Glauber dynamics of the Ising ferromagnet in a field on the diamond lattice

Every site of the diamond lattice (each site has 4 neighbours) has a spin + or −. A configuration's weight has a factor 2 per bond with equal spins and 5 per +. At rate 1 each site is redrawn given the rest. Bound the generator's least nonzero decay rate Δ, for all large periodic systems whose sides are multiples of 6 cells.

All bounds and ranges are rounded outwards (lower limits down, upper ones up). The percentage width comes from the printed bounds.

Dobrushin's bound. A one-site difference between two coupled copies heals at rate 1. It spreads to a neighbour no faster than its influence, the total variation by which it changes that neighbour's law. So Δ ≥ 1 − Σ influence. Throughout, outside neighbours are treated as independent, even if shared or adjacent, which only adds cases. A site's law, as one neighbour (the partner) changes, with one row for each value of its odds:
other neighbours | odds +:− without the partner | P(+) if the partner is +, − | influence
+++ | 40:1 | 80/81, 20/21 | 20/567
++− | 10:1 | 20/21, 5/6 | 5/42
+−− | 5:2 | 5/6, 5/9 | 5/18
−−− | 5:8 | 5/9, 5/21 | 20/63
Here 1 − (4·20/63) is −17/63, so it fails.

Pairs. Minus the generator is a sum H of projectors hₓ = 1 − (conditional average over site x), which commute unless adjacent, so H² ≥ H + Σ{h,h′} over bonds. Also {h,h′} ≥ −c(h + h′), with c the two sites' maximal correlation given the rest. The largest distinct values:
their odds without each other | joint weights | c²
5:8, 5:8 | [[25,20], [20,64]] | 1200²/(45·84·45·84) = 400/3969
So the largest c equals the largest influence, and this gains nothing on Dobrushin.

The coefficient of h may depend on the other sites, which h leaves alone. An exact check shows {h,h′} + ah + a′h′ ≥ 0 with these a, listed by the site's odds without its partner, for partner +, −:
40:1 → 0.219, −0.038; 10:1 → 0.304, −0.003; 5:2 → 0.44, 0.088; 5:8 → 0.611, 0.219
Over its bonds, a site's a add up to 4·0.219 = 0.876 amid ++++; −0.038 + 3·0.304 = 0.874 amid +++−; −2·0.003 + 2·0.44 = 0.874 amid ++−−; 3·0.088 + 0.611 = 0.875 amid +−−−; 4·0.219 = 0.876 amid −−−−. The largest possible sum is 0.876, so Δ ≥ 0.124.

Clusters. A semidefinite program shares the products in H² among the bonds and the connected sets of k sites, so that each set's Σb{h,h′} + Σah is ≥ 0 for every boundary. Then Δ ≥ 1 − Σa, summed over the sets that contain a site.
k | shapes | boundary cases | Δ ≥ (each a constant) | Δ ≥ (each a depends on the neighbours) | unknowns in the latter | seconds
2 | 1 | 10 | fails (≈ −0.27) | 0.127 | 8 | 0.01
3 | 1 | 40 | fails (≈ −0.24) | 0.289 | 27 | 0.05
4 | 2 | 128 | fails (≈ −0.14) | 0.483 | 50 | 0.6
5 | 3 | 519 | fails (≈ −0.016) | 0.650 | 105 | 20
Without the positive products of non-neighbours, k = 5 gives 0.202.

Upper bound. Δ ≤ ⟨H²⟩/⟨H⟩ for any test function. Take Σεₓuₓ, with u = 1, −1 on +, − and ε of one sign. With dₓ = hₓuₓ, the ratio is 1 + 2Σ_bonds Re(ε*ε′)⟨dd′⟩/Σ_sites |ε|²⟨d²⟩. Each average lies between its extremes over all boundary conditions of a surrounding patch:
patch | ⟨d²⟩ | ⟨dd′⟩ | Δ ≤
8 sites (0.01 s) | 0.056 to 0.456 | −0.0921 to −0.0021 | 0.982
10 sites (0.01 s) | 0.056 to 0.371 | −0.0755 to −0.0021 | 0.978
14 sites (0.03 s) | 0.056 to 0.239 | −0.0401 to −0.0021 | 0.965
20 sites (0.5 s) | 0.056 to 0.12 | −0.0145 to −0.0022 | 0.927
Per cell, the last is 1 + (−8·0.0022)/(2·0.12). So 0.650 ≤ Δ ≤ 0.927, a width of 30% of the upper bound.